Raising a lower bound with batches of operators: 4 electrons in 4 orbitals of the ethylenechloronium ion

The ethylenechloronium ion (C₂H₄Cl⁺, SMILES C1C[Cl+]1, with its heavy atoms numbered from the left). Bond lengths in Å: C1–C2 1.47; C2–Cl, C1–Cl 1.80. We keep 4 electrons in 4 delocalized RHF/6-31G orbitals, named by their main parts, and freeze the other 28. Filled in the mean field: 1 = σ(C1–C2–Cl), 2 = p(Cl). Empty: 3 = σ*(C1–Cl) + σ*(C2–Cl), 4 = σ*(C1–Cl) − σ*(C2–Cl).

Let a_p and b_p remove an up and a down electron from orbital p, and E_pq = a_p†a_q + b_p†b_q. Then H = Σ h_pq E_pq + ½ Σ (pq|rs) (E_pq E_rs − δ_qr E_ps) is defined by these rounded integrals, with h_pq = h_qp and (pq|rs) = (qp|rs) = (rs|pq). Any others are set to zero. That can drop small repulsion integrals. With that and the rounding, this H is only a model of the active space. Energies are in millihartree.
h11 = −2509, h22 = −2136, h33 = −1630, h44 = −1515, h13 = 203, h24 = −86
(11|11) = 545, (11|22) = 453, (11|33) = 465, (11|44) = 434, (22|22) = 483, (22|33) = 401, (22|44) = 384, (33|33) = 434, (33|44) = 421, (44|44) = 453
(12|12) = 65, (13|13) = 105, (14|14) = 58, (23|23) = 27, (24|24) = 82, (34|34) = 97
(11|13) = −54, (11|24) = −6, (22|13) = −73, (22|24) = 63, (33|13) = −20, (33|24) = −15, (44|13) = 38, (44|24) = −44
(12|14) = −36, (12|23) = 3, (12|34) = −58, (13|24) = −73, (14|23) = −32, (14|34) = 68, (23|34) = −30

E₀ is the lowest energy of this finite-basis H for N↑ = 2 up and N↓ = 2 down electrons. Write u_p = a_p†a_p and d_p = b_p†b_p for the occupations. ⟨H⟩ is linear in the moments, the expectation values of normal-ordered products, which make up the reduced density matrices (RDMs). As H is real, we can take the state to be real, so that a product and its adjoint have the same moment. We also average every state over exchanging up and down, so that ⟨d1⟩ = ⟨u1⟩ and so on. Minimizing ⟨H⟩ over all values of the moments that meet a chosen set of necessary conditions is a semidefinite program, and gives a lower bound (the variational 2-RDM method, or bootstrap).

The N-representability conditions that we impose are:
- Sum rules: ⟨(N↑ − 2)X⟩ = ⟨(N↓ − 2)X⟩ = 0, where X is 1, a_p†a_q or b_p†b_q.
- The square O†O has ⟨O†O⟩ ≥ 0 for every real combination O of the operators in a chosen basis, so that their moment matrix ⟨A†B⟩ is positive semidefinite. It has a block for each way of changing N↑ and N↓, up to exchanging them: a†a (with b†b and 1), a†b, aa, ba, a†a†, a†b†, a and a†. Complete blocks give the P (pair), Q (hole pair) and G (particle–hole) conditions.

For a cubic operator O, the three-body terms cancel in the anticommutator {O†, O} = O†O + OO†, which we take as its square. So ⟨{O†, O}⟩ ≥ 0 is one more condition on the same moments (Erdahl). Cubic operators in the basis get blocks of their own, with entries ⟨{A†, B}⟩. The blocks are a†aa (with b†ba) and b†aa, which if complete give the T2 condition, and aaa and baa, which give T1.

This H is small enough to diagonalize, so we do that first. To make a trial state, we take the main kets of the exact lowest state, and optimize and round their amplitudes. This trial state, which we don't normalize, gives an upper bound. In its kets, pq creates the singlet pair a_p†b_q† + a_q†b_p†, and pp creates a_p†b_p†.
ψ = 1000|11 22⟩ − 72|11 44⟩ − 64|22 33⟩ − 34|22 44⟩ − 31|12 34⟩ − 28|11 24⟩ − 28|11 33⟩ + 23|13 24⟩ + 9|33 44⟩ + 7|13 44⟩
Its energy is U ≈ −6607.193, and its correlation energy, counted from its first ket, is 27. The orbitals hold 1.98, 1.98, 0.02 and 0.02 electrons. By the gap we mean U minus the lower bound, and by a gain or loss a rise or fall of the lower bound. We also use E₀ to judge our progress and decide when to stop.

We start with every linear and quadratic operator in the basis. The bound is then −6608.196.

For a large molecule, one solve for each operator is too slow, so here we add batches of up to 3. A candidate is an operator or small group that would give its block a negative eigenvalue at the minimizer, and its square is that of the lowest eigenvector. In each round we shortlist up to 80 candidates, by cheap estimates that use ψ. Choices are made before rounding, and ties or very near ties are broken arbitrarily. Gains, losses and computed bounds follow from the rounded gaps, so a very small gain or loss shows as zero. Moments, matrix entries, weights and other diagnostics are each rounded from unrounded values, so they can disagree in the last digits, or show as zero when small. Numbers are computed in floating point unless they are called proved. Proved bounds are rounded outwards, and the windows between them come from the printed numbers, as do percentages. By the minimizer we mean the optimal moments, taken near their analytic centre if they aren't unique.

If a square averages to −v at the minimizer, forcing it up to zero should raise the bound by about kv²/2, where k is its stiffness. A new operator often gains more than that, since it allows other squares too. One extra solve gives the stiffness of every square: 1/k = gᵀ(∇²Φ)⁻¹g, where g is the gradient of that average with respect to the independent moments, and Φ = −μ Σ log det is the interior-point solver's barrier, summed over the blocks and scalar inequalities, at the central path's point with μ = gap/200.

Candidates can overlap, if they push the minimizer the same way. With C_ij = g_iᵀ(∇²Φ)⁻¹g_j, the overlap of two is C_ij/√(C_ii C_jj), and a batch's joint estimate is the maximum of w·v − wᵀCw/2 over weights w ≥ 0. We fill batches in several ways: by violation per operator, by estimate per operator, by whatever adds most to the joint estimate per operator, and by estimate within each of the two most promising blocks, if that gives a full batch that is new. We then solve again for each batch and keep the best. The gains of single candidates and pairs are shown only for comparison, and the pairs are mostly those with the lowest and highest overlaps.

The dual solution is a certificate: it writes ⟨H⟩ as the bound plus nonnegative terms, such as weighted squares. A term's slack is its value in ψ, so the slacks add up to the gap and show where the bound, or ψ, falls short. In a tight certificate, an operator's square can therefore have a large weight only if the operator nearly annihilates ψ. A certificate's split into squares isn't unique, so squares that we quote in different places can come from different splits.

Round 1. The gap is 1.003.
Terms with most slack, taking at most one from each block: the square of a1†a2 + b1†b2 − 0.92 a3†a4 − 0.92 b3†b4 + … with weight 86 has 0.38.
The candidates in any of the batches:
add | lowest eigenvector of the enlarged matrix | eigenvalue −v | eigenvector's square in ψ | k | kv²/2 | gain
b3†a4a1, b3†a3a2 | 0.9 b3†a3a2 − 0.5 b3†a4a1 | −0.00083 | 0.00059 | 500000 | 0.17 | 0.173
b3†a3a2, b4†a4a2 | 0.8 b4†a4a2 + 0.6 b3†a3a2 | −0.0015 | 0.00005 | 110000 | 0.12 | 0.073
The batches:
filled by | candidates | sum of estimates | joint estimate | gain
most violated | b3†a3a2, b4†a4a2 | 0.12 | 0.13 | 0.073
highest estimates | b3†a4a1, b3†a3a2 | 0.17 | 0.17 | 0.173
best joint estimate | b3†a4a1, b3†a3a2 | 0.17 | 0.17 | 0.173
We keep b3†a4a1 and b3†a3a2. Since b3†a4a1 takes an electron from the nearly empty orbital 4, and its adjoint takes an electron from the nearly empty orbital 3, both nearly annihilate ψ, and its square averages to only 0.010 there. The new certificate has b3†a4a1 in the square of b3†a3a2 − 0.68 b3†a4a1, with weight 272.

Round 2. The gap is 0.830.
Slack in each block or other part of the certificate, leaving out any that rounds to zero: a†a 0.56, a†b 0.05, ba 0.04, a†b† 0.03, b†aa 0.15.
The candidates in any of the batches:
add | eigenvector | −v | in ψ | k | kv²/2 | gain
b1†a3a1, b2†a4a1 | 0.9 b1†a3a1 + 0.3 b2†a4a1 | −0.00089 | 0.000068 | 92000 | 0.036 | 0.028
b1†a4a1 | 0.8 b3†a3a2 − 0.6 b3†a4a1 + 0.3 b1†a4a1 | −0.00052 | 0.00015 | 730000 | 0.10 | 0.151
b1†a3a2 | 0.8 b3†a3a2 − 0.5 b3†a4a1 + 0.2 b1†a3a2 | −0.00049 | 0.00014 | 830000 | 0.10 | 0.147
b3†a2a1 | 0.8 b3†a3a2 − 0.6 b3†a4a1 − 0.02 b3†a2a1 | −0.00039 | 0.000086 | 2100000 | 0.16 | 0.186
b3†a4a3 | 0.7 b3†a3a2 − 0.5 b3†a4a1 − 0.4 b3†a4a3 | −0.00050 | 0.000086 | 270000 | 0.034 | 0.075
b4†a4a2 | b4†a4a2 + 0.3 b3†a4a1 + 0.1 b3†a3a2 | −0.00061 | 0.00011 | 76000 | 0.014 | 0.020
Some pairs of them:
one | other | overlap | gain from both
b1†a3a1, b2†a4a1 | b1†a4a1 | 0.04 | 0.184
b1†a3a1, b2†a4a1 | b3†a4a3 | −0.18 | 0.106
b1†a3a1, b2†a4a1 | b4†a4a2 | 0.87 | 0.031
b1†a4a1 | b1†a3a2 | 0.97 | 0.161
The batches:
filled by | candidates | sum of estimates | joint estimate | gain
most violated | b4†a4a2; b1†a4a1; b3†a4a3 | 0.148 | 0.11 | 0.243
highest estimates | b3†a2a1; b1†a3a2; b1†a4a1 | 0.36 | 0.16 | 0.214
best joint estimate | b3†a2a1; b1†a3a1, b2†a4a1 | 0.196 | 0.22 | 0.219
We keep b1†a4a1, b3†a4a3 and b4†a4a2.

Round 3. The gap is 0.587.
Terms with most slack: the square of a1†a3 + b1†b3 − 0.78 b2†b4 − 0.78 a2†a4 + … with weight 232 has 0.14; the square of b3†a3a2 − 0.88 b3†a4a1 − 0.3 b4†a4a2 + 0.28 b1†a4a1 + … with weight 351 has 0.07.
The candidates in any of the batches:
add | eigenvector | −v | in ψ | k | kv²/2 | gain
b1†a2a1 | 0.8 b1†a2a1 − 0.5 b4†a4a2 − 0.3 b3†a4a1 − 0.1 b3†a3a2 + … | −0.00017 | 0.000034 | 660000 | 0.010 | 0.022
b2†a3a1 | 0.9 b2†a3a1 + 0.3 b1†a4a1 − 0.3 b3†a4a3 − 0.1 b3†a4a1 + … | −0.0014 | 0.00007 | 72000 | 0.071 | 0.116
b3†a2a1 | 0.6 b3†a4a1 − 0.6 b3†a3a2 + 0.5 b4†a4a2 + 0.023 b3†a2a1 + … | −0.00022 | 0.000075 | 2000000 | 0.048 | 0.081
b4†a3a1 | 0.9 b4†a3a1 + 0.3 b3†a3a2 + 0.3 b4†a4a2 + 0.2 b3†a4a1 + … | −0.0010 | 0.00013 | 100000 | 0.050 | 0.062
Some pairs of them:
one | other | overlap | gain from both
b1†a2a1 | b2†a3a1 | 0.05 | 0.177
b2†a3a1 | b3†a2a1 | −0.46 | 0.266
b2†a3a1 | b4†a3a1 | 0.66 | 0.133
The batches:
filled by | candidates | sum of estimates | joint estimate | gain
most violated | b2†a3a1; b4†a3a1; b3†a2a1 | 0.169 | 0.24 | 0.299
highest estimates | b2†a3a1; b4†a3a1; b3†a2a1 | 0.169 | 0.24 | 0.299
best joint estimate | b2†a3a1; b3†a2a1; b1†a2a1 | 0.129 | 0.25 | 0.334
We keep b1†a2a1, b2†a3a1 and b3†a2a1. The new certificate has b3†a2a1 in the square of b3†a4a1 + 0.97 b4†a4a2 − 0.64 b3†a3a2 + 0.024 b3†a2a1 + …, with weight 341, and its cross terms with b3†a2a1 supply −16 of the coefficient −60 of ⟨d3a2†a4⟩ in ⟨H⟩.

Round 4. The gap is 0.253.
The candidates in any of the batches:
add | eigenvector | −v | in ψ | k | kv²/2 | gain
b1†a3a2 | 0.6 b1†a4a1 + 0.6 b4†a4a2 − 0.4 b1†a3a2 + 0.4 b1†a2a1 + … | −0.00013 | 0.000021 | 1100000 | 0.009 | 0.021
b1†a4a3 | 0.5 b2†a3a1 − 0.5 b3†a4a3 + 0.4 b3†a4a1 + 0.01 b1†a4a3 + … | −0.000051 | 0.0000050 | 11000000 | 0.014 | 0.019
b2†a4a2 | 0.8 b2†a4a2 − 0.4 b3†a4a3 + 0.3 b1†a4a1 + 0.1 b2†a3a1 + … | −0.000086 | 0.000018 | 560000 | 0.002 | 0.005
b4†a3a1 | 0.8 b4†a3a1 − 0.3 b3†a4a3 + 0.3 b3†a4a1 + 0.3 b2†a3a1 + … | −0.00020 | 0.000061 | 220000 | 0.004 | 0.028
b3a4a2, b2a4a3, b4a4a3 | 0.8 b2a4a3 + 0.6 b3a4a2 − 0.023 b4a4a3 | −0.00013 | <0.000001 | 830000 | 0.007 | 0.013
Some pairs of them:
one | other | overlap | gain from both
b1†a4a3 | b2†a4a2 | −0.43 | 0.037
b1†a4a3 | b3a4a2, b2a4a3, b4a4a3 | −0.23 | 0.038
b2†a4a2 | b4†a3a1 | 0.51 | 0.037
b2†a4a2 | b3a4a2, b2a4a3, b4a4a3 | 0.61 | 0.024
The batches:
filled by | candidates | sum of estimates | joint estimate | gain
most violated | b4†a3a1; b1†a3a2; b2†a4a2 | 0.015 | 0.014 | 0.064
highest estimates | b1†a4a3; b1†a3a2; b4†a3a1 | 0.027 | 0.033 | 0.075
best joint estimate | b1†a4a3; b4†a3a1; b2†a4a2 | 0.020 | 0.036 | 0.050
block baa only | b3a4a2, b2a4a3, b4a4a3 | 0.007 | 0.007 | 0.013
We keep b1†a3a2, b1†a4a3 and b4†a3a1.

Round 5. The gap is 0.178.
Terms with most slack: the square of a2†a4 + b2†b4 − 0.83 a1†a3 − 0.83 b1†b3 + … with weight 172 has 0.110.
The candidates in any of the batches:
add | eigenvector | −v | in ψ | k | kv²/2 | gain
b2†a4a1, b2†a4a3, b4†a4a3 | 0.9 b4†a4a3 − 0.3 b2†a4a1 + 0.03 b2†a4a3 | −0.000091 | 0.0000090 | 3300000 | 0.014 | 0.025
b2†a4a2 | 0.7 b2†a4a2 − 0.7 b3†a4a3 − 0.1 b3†a4a1 + 0.09 b1†a4a1 + … | −0.000073 | 0.0000048 | 1300000 | 0.003 | 0.004
b3a2a1, b2a3a1 | 0.8 b3a2a1 + 0.6 b2a3a1 | −0.000030 | 0.000032 | 1400000 | 0.001 | 0.001
b3a4a2, b2a4a3, b4a4a3 | 0.8 b2a4a3 + 0.6 b3a4a2 − 0.022 b4a4a3 | −0.00013 | <0.000001 | 1000000 | 0.008 | 0.014
Some pairs of them:
one | other | overlap | gain from both
b2†a4a1, b2†a4a3, b4†a4a3 | b2†a4a2 | 0.27 | 0.029
b2†a4a1, b2†a4a3, b4†a4a3 | b3a2a1, b2a3a1 | 0.24 | 0.025
b2†a4a2 | b3a2a1, b2a3a1 | 0.96 | 0.004
b2†a4a2 | b3a4a2, b2a4a3, b4a4a3 | 0.90 | 0.018
The batches:
filled by | candidates | sum of estimates | joint estimate | gain
most violated | b2†a4a2; b3a2a1, b2a3a1 | 0.004 | 0.003 | 0.004
highest estimates | b2†a4a1, b2†a4a3, b4†a4a3 | 0.014 | 0.014 | 0.025
best joint estimate | b2†a4a1, b2†a4a3, b4†a4a3 | 0.014 | 0.014 | 0.025
block baa only | b3a4a2, b2a4a3, b4a4a3 | 0.008 | 0.009 | 0.014
We keep b2†a4a1, b2†a4a3 and b4†a4a3. To see why b4†a4a3 and b2†a4a3 go together, note that (b4†a4a3)†|11 24⟩ = (b2†a4a3)†|11 22⟩. These kets have amplitudes −28 and 1000 in ψ, so they cancel in the adjoint of b4†a4a3 + 0.028 b2†a4a3. Its square averages to 0.0010 in ψ, against 0.0018 for b4†a4a3 alone. The new certificate has b2†a4a3 in the square of b4†a4a3 − 0.34 b2†a4a1 + 0.03 b2†a4a3, with weight 490, and its cross terms with b2†a4a3 supply −26 of the coefficient −60 of ⟨d3a2†a4⟩ in ⟨H⟩.

With 14 operators added, the bound is −6607.346 and the gap is 0.153. We stop here, because none of the batches that we try next would close even a twentieth of the gap.

To judge what completing one block would gain, we can add up kv²/2 over the negative eigenvectors that it would have at the last minimizer:
block | lowest eigenvalue | Σ kv²/2 | gain
a†aa | −0.00020 | 0.057 | 0.124
b†aa | −0.00013 | 0.006 | 0.014
aaa | 0 | 0 | 0.000
baa | −0.00013 | 0.006 | 0.014
Completing every cubic block would leave a gap of 0.029.

Call an orbital full if it holds over 1.5 electrons in ψ, empty if under 0.5, and otherwise half-full. This is what the bound loses when a whole class of operators is taken out of the basis, leaving aside the constant and any linear operators:
takes electrons from | puts them into | operators | loss
full, full | full | 1 | 0.014
empty, full | full | 4 | 0.084
empty, empty | full | 2 | 0.054
full, full | empty | 1 | 0.053
empty, full | empty | 4 | 0.345
empty, empty | empty | 2 | 0.037

The sum-of-squares certificate for the conditions that we chose, rounded to rational numbers and verified in exact arithmetic, proves E₀ ≥ −6607.347. These are some of its main squares:
weight | operator | slack
267 | a1†a3 + 0.83 b1†b3 − 0.54 a2†a4 − 0.47 b2†b4 + … | 0.096
685 | b4†a4a2 + 0.25 b3†a3a2 + 0.2 b3†a4a1 − 0.11 b2†a3a1 + … | 0.001
511 | b4†a3a1 + 0.4 b3†a4a1 − 0.27 b1†a4a1 − 0.21 b3†a4a3 + … | 0.001
490 | b4†a4a3 − 0.34 b2†a4a1 + 0.03 b2†a4a3 | 0.005
393 | b1†a4a1 − 0.59 b1†a3a2 − 0.43 b3†a3a2 + 0.24 b2†a3a1 + … | 0.003
215 | b3†a4a3 − 0.86 b2†a3a1 + 0.3 b3†a4a1 − 0.29 b1†a2a1 + … | 0.003
Since b2†a3a1 takes an electron from the nearly empty orbital 3, and its adjoint puts an electron into the nearly full σ(C1–C2–Cl), both nearly annihilate ψ, and its square averages to only 0.0019 there.

With the trial state, we have proved −6607.347 ≤ E₀ ≤ −6607.193, a window of 0.154, or 0.57% of ψ's correlation energy. Our earlier diagonalization gave E₀ ≈ −6607.208, so the lower bound is off by 0.139 and the upper by 0.015.